A particle in a wavy disc with the harmonic 6

A hard wall follows (0.6ρ cos t, ρ sin t), with ρ = 1 + 0.05 cos 6t. Bound the lowest eigenvalue λ of the continuum −∇² inside.

Bounds, including those on the sums u and v, are rounded outwards (lower ones down, upper ones up). Percentages come from the printed bounds.

The area is 0.60075π, so Faber–Krahn gives λ ≥ 9.626. In polar coordinates, these two sums solve −∇²ψ = k²ψ exactly, for k = 3.28 and 3.34:

u = J₀(3.28r) − 0.63 J₂(3.28r) cos 2θ + 1.1 J₄(3.28r) cos 4θ + 11 J₆(3.28r) cos 6θ
v = J₀(3.34r) − 0.59 J₂(3.34r) cos 2θ + J₄(3.34r) cos 4θ + 8.7 J₆(3.34r) cos 6θ

Along the part of the wall that symmetry doesn't repeat, with each term rounded to four decimals and left out if that gives zero:

t | r, θ | u on the wall | v on the wall
0° | 0.630, 0.0° | 0.1858 − 0.2315 + 0.0420 + 0.0159 = 0.0122 | 0.1642 − 0.2216 + 0.0407 + 0.0140 = −0.0027
7.5° | 0.631, 12.4° | 0.1847 − 0.2104 + 0.0274 + 0.0043 = 0.0060 | 0.1632 − 0.2014 + 0.0265 + 0.0038 = −0.0079
15° | 0.635, 24.1° | 0.1769 − 0.1559 − 0.0047 − 0.0135 = 0.0028 | 0.1553 − 0.1492 − 0.0046 − 0.0118 = −0.0103
22.5° | 0.650, 34.6° | 0.1489 − 0.0851 − 0.0351 − 0.0168 = 0.0119 | 0.1270 − 0.0814 − 0.0340 − 0.0147 = −0.0031
30° | 0.685, 43.9° | 0.0844 − 0.0098 − 0.0562 − 0.0029 = 0.0155 | 0.0620 − 0.0093 − 0.0544 − 0.0026 = −0.0043
37.5° | 0.745, 52.0° | −0.0207 + 0.0665 − 0.0666 + 0.0274 = 0.0066 | −0.0433 + 0.0633 − 0.0643 + 0.0240 = −0.0203
45° | 0.825, 59.0° | −0.1445 + 0.1393 − 0.0585 + 0.0713 = 0.0076 | −0.1659 + 0.1317 − 0.0564 + 0.0622 = −0.0284
52.5° | 0.904, 65.3° | −0.2483 + 0.1988 − 0.0217 + 0.1004 = 0.0292 | −0.2669 + 0.1866 − 0.0208 + 0.0874 = −0.0137
60° | 0.962, 70.9° | −0.3084 + 0.2401 + 0.0396 + 0.0684 = 0.0397 | −0.3239 + 0.2239 + 0.0380 + 0.0595 = −0.0025
67.5° | 0.986, 76.0° | −0.3286 + 0.2683 + 0.1016 − 0.0203 = 0.0210 | −0.3425 + 0.2495 + 0.0972 − 0.0176 = −0.0134
75° | 0.978, 80.9° | −0.3225 + 0.2890 + 0.1423 − 0.1031 = 0.0057 | −0.3369 + 0.2690 + 0.1362 − 0.0896 = −0.0213
82.5° | 0.959, 85.5° | −0.3057 + 0.3020 + 0.1591 − 0.1437 = 0.0117 | −0.3213 + 0.2816 + 0.1524 − 0.1250 = −0.0123
90° | 0.950, 90.0° | −0.2968 + 0.3062 + 0.1626 − 0.1533 = 0.0187 | −0.3130 + 0.2859 + 0.1559 − 0.1333 = −0.0045

A fine grid with a bound on the second derivative proves u ≥ 0.0021 and v ≤ −0.0015 on the whole wall. As v(0) = 1, a nodal domain of v lies inside, so λ ≤ 3.34² = 11.1556. If u were negative somewhere inside, that nodal domain would have the level 3.28², and so by Faber–Krahn an area of at least 0.5375π. For r ≤ 0.3, |Jₘ(x)| ≤ (x/2)ᵐ/m! gives u ≥ J₀(0.984) − 0.080 > 0. The remaining area 0.51075π is too small. So u is positive, and by Barta λ ≥ 3.28² = 10.7584. Linear programs for the coefficients, which must leave a margin for the gaps in the grid, give:

highest order | lower | upper | gap/upper | time
0 | 5.9 | 14.6 | 60% | 0.2 s
2 | 9.7 | 12.1 | 20% | 0.3 s
4 | 10.0 | 11.9 | 16% | 0.3 s
8 | 10.82 | 11.10 | 2.5% | 0.5 s
14 | 10.929 | 10.994 | 0.59% | 0.7 s
22 | 10.948 | 10.975 | 0.25% | 0.8 s
34 | 10.952 | 10.971 | 0.17% | 1.5 s

The best lower bound, 10.952, beats Faber–Krahn by 14%.